The lowest S° level of four bosons on a centre of charge 4: Temple's bound with correlated Gaussians

Four identical spinless bosons of unit mass and charge −1 move around a fixed charge Z = 4. In the continuum and in atomic units, H = Σᵢ(pᵢ²/2 − 4/rᵢ) + Σᵢ<ⱼ 1/rᵢⱼ. The sector S° has L = 0 and odd parity, with multiplets at E₁ ≤ E₂ ≤ …. Enclose E₁.

Bounds and ranges are rounded outwards (lower ends down, upper ends up), with c, η and U rounded up, and ρ − U down. The tables' gaps and shares come from the printed numbers.

Without repulsion S° begins with 1s2p3p4p and 1s2p3d4d at −11.3889. With hydrogenic orbitals of charge ζ, the repulsion in 1s2p3p4p S° is, in Slater integrals, F⁰(1s,2p) + G¹(1s,2p)/3 + F⁰(1s,3p) + G¹(1s,3p)/3 + F⁰(1s,4p) + G¹(1s,4p)/3 + F⁰(2p,3p) − F²(2p,3p)/5 − G⁰(2p,3p) + G²(2p,3p)/5 + F⁰(2p,4p) − F²(2p,4p)/5 − G⁰(2p,4p) + G²(2p,4p)/5 + F⁰(3p,4p) − F²(3p,4p)/5 − G⁰(3p,4p) + G²(3p,4p)/5 ≈ (59/243 + 112/6561 + 1783/16384 + 297/65536 + 0.06152 + 0.001844 + 0.09394 − 2022/390625 − 0.009909 + 0.002265 + 1457/26244 − 13/6561 − 560/177147 + 8.008×10⁻⁴ + 0.04749 − 0.003290 − 0.004428 + 0.001061)ζ ≤ 0.6098ζ. So E₁ ≤ (205/288)(ζ² − 8ζ) + 0.6098ζ, or −9.080 at ζ = 3.57. Temple's inequality needs a proved ρ ≤ E₂ above the trial energy U, and −11.3889 falls 2.3 short of this one. Bazley's inequality 1/r₁₂ ≥ P(P r₁₂ P)⁻¹P gives solvable Hamiltonians below H, where P projects on pairs from a set of hydrogenic and compact Slater-type orbitals. All omitted orbitals of each l are lowered to the first of them (marked ≥) and feel no repulsion, so the lowest state that uses one is infinitely degenerate, and caps every bound.
orbitals | states | cap (core + omitted orbitals) | E₁ ≥ | E₂ ≥
no repulsion | – | – | −11.3889 | −11.3889
1s, 2p–4p, 3d–4d | 26 | P° + ≥4f, ≥4f at −10.1895 | −10.1895 | −10.1895
1s, 2p–8p, 3d–7d, 4f–6f, 5g–6g, 6h | 5002 | Pᵉ + ≥9p at −9.5700 | −9.5700 | −9.5700
1s, 2p–8p, 3d–7d, 4f–6f, 5g–6g, 6h + 2 compact | 6174 | Pᵉ + ≥9p at −9.5330 | −9.5330 | −9.5330
1s, 2p–10p, 3d–8d, 4f–6f, 5g–6g, 6h + 2 compact | 10630 | Pᵉ + ≥11p at −9.4997 | −9.4997 | −9.4997
1s, 2p–10p, 3d–8d, 4f–6f, 5g–6g, 6h + 5 compact | 15629 | D° + ≥9d at −9.4721 | −9.4721 | −9.4721
1s, 2p–12p, 3d–10d, 4f–7f, 5g–7g, 6h–7h + 9 compact | 66716 | P° + ≥7i, ≥7i at −9.4467 | −9.4573 | −9.4467
The best U will be about −9.4457, above every entry for E₂. We take ρ = −9.421, which is below the continuum (see the end), but isn't proved to be below E₂. So each lower bound in the next table is on the highest level E under ρ, which may not be E₁.

Let ψ be a normalized sum of Gaussians exp(−Σ aᵢⱼ rᵢ·rⱼ) times u·(v × w), with u, v and w linear in the rᵢ, projected on S°. Put U = ⟨H⟩, R = (H − U)ψ and σ = ‖R‖. No spectrum lies between E and ρ, so ⟨(H − E)(H − ρ)⟩ ≥ 0, which is Temple's E ≥ U − σ²/(ρ − U). Gaussians lack cusps, so it can pay to discount R at high momenta. Inserting a weight 1/(H + c) > 0 replaces σ² by (ρ + c)⟨R,(H + c)⁻¹R⟩. Split H into kinetic and potential energy, T + V. In this sector H ≥ −9.4573, so a dilation gives 0.94T + V ≥ −9.4573/0.94. Hence H + c ≥ 0.06(T + 4) for c = 10.301 ≥ 0.06 × 4 + 9.4573/0.94. As (ρ + c)/0.06 ≤ 14.7, the weighted bound is E ≥ U − 14.7η/(ρ − U), for any η ≥ ⟨R,(T + 4)⁻¹R⟩. In ball arithmetic, with gaps relative to a binding energy of about 0.0605:
Gaussians | U | ρ − U | σ² | Temple | η | weighted | its gap | seconds
1 | −8.16 | not positive | 74.2 | no bound | 1.07 | no bound | – | 0.06
8 | −9.43044 | 0.00944 | 23.9 | −2542 | 0.00982 | −24.8 | 25000% | 0.8
30 | −9.44369 | 0.0226 | 7.65 | −348 | 8.98×10⁻⁴ | −10.028 | 966% | 5.0
80 | −9.44544 | 0.0244 | 3.68 | −161 | 2.22×10⁻⁴ | −9.580 | 222% | 23
200 | −9.445726 | 0.0247 | 1.20 | −58.1 | 3.55×10⁻⁵ | −9.4669 | 35% | 140
450 | −9.4457650 | 0.0247 | 0.627 | −34.9 | 6.96×10⁻⁶ | −9.44991 | 6.9% | 700

To get η, use 1/(T + 4) ≤ 2.61 Σ t·exp(−tT) over t = 0.1, 0.01, …. For three of the bases, here is ⟨R,exp(−tT)R⟩ with its rounded share of the sum. At all smaller t it's replaced by σ².
t | eight Gaussians | 80 Gaussians | 450 Gaussians
0.1 | 0.0103 (27%) | 2.37×10⁻⁴ (28%) | 8.49×10⁻⁶ (32%)
0.01 | 0.128 (34%) | 0.00260 (31%) | 8.72×10⁻⁵ (33%)
0.001 | 0.688 (18%) | 0.0177 (21%) | 5.05×10⁻⁴ (19%)
10⁻⁴ | 5.78 (15%) | 0.0964 (11%) | 0.00233 (8.7%)
10⁻⁵ | 15.9 (4.2%) | 0.356 (4.2%) | 0.0101 (3.8%)
10⁻⁶ | – | – | 0.0349 (1.3%)
the rest | 23.9 (0.71%) | 3.68 (4.8%) | 0.627 (2.6%)

The last bound loses 14.7 × 6.96×10⁻⁶/0.0247 = 0.00414, where Temple's loses 0.627/0.0247 = 25.4. Down the ladder the residual's effective kinetic energy σ²/η runs 69, 2400, 8500, 17000, 34000, 90000, against ⟨T⟩ ≈ 9.45. The earlier U lie 1.2, 1.6, 2.3, 1.5 and 1.1 times their η above the last U, whereas the bound has to allow for an error of 595η.

Without a hypothesis we have only −9.4573 ≤ E₁ ≤ −9.4457650. Either E₁ ≥ −9.44991, or a second S° level lies below −9.421. Only a core of unnatural parity couples with a free boson to S°. The S° continuum starts at the lowest Pᵉ level of three bosons, which a separate calculation puts in [−9.386, −9.385]. So E₁ is bound by 0.059 to 0.073. Uncertified, ψ has ⟨rᵢ⟩ = 4.997, ⟨rᵢⱼ⟩ = 8.811, ⟨1/rᵢ⟩ = 1.2718 and ⟨1/rᵢⱼ⟩ = 0.2429, so ⟨V⟩ = −16 × 1.2718 + 6 × 0.2429 ≈ −18.89.

The same method at other charges:
Z | ρ without repulsion | ρ with Bazley's | Gaussians | U | η | weighted
6 | −25.625 | −22.3804 | 450 | −22.467591 | 1.16×10⁻⁵ | −22.47155
10 | −71.181 | −65.421 | 450 | −65.592875 | 2.50×10⁻⁵ | −65.6042
18 | −230.625 | −219.835 | 450 | −220.174427 | 5.36×10⁻⁵ | −220.2191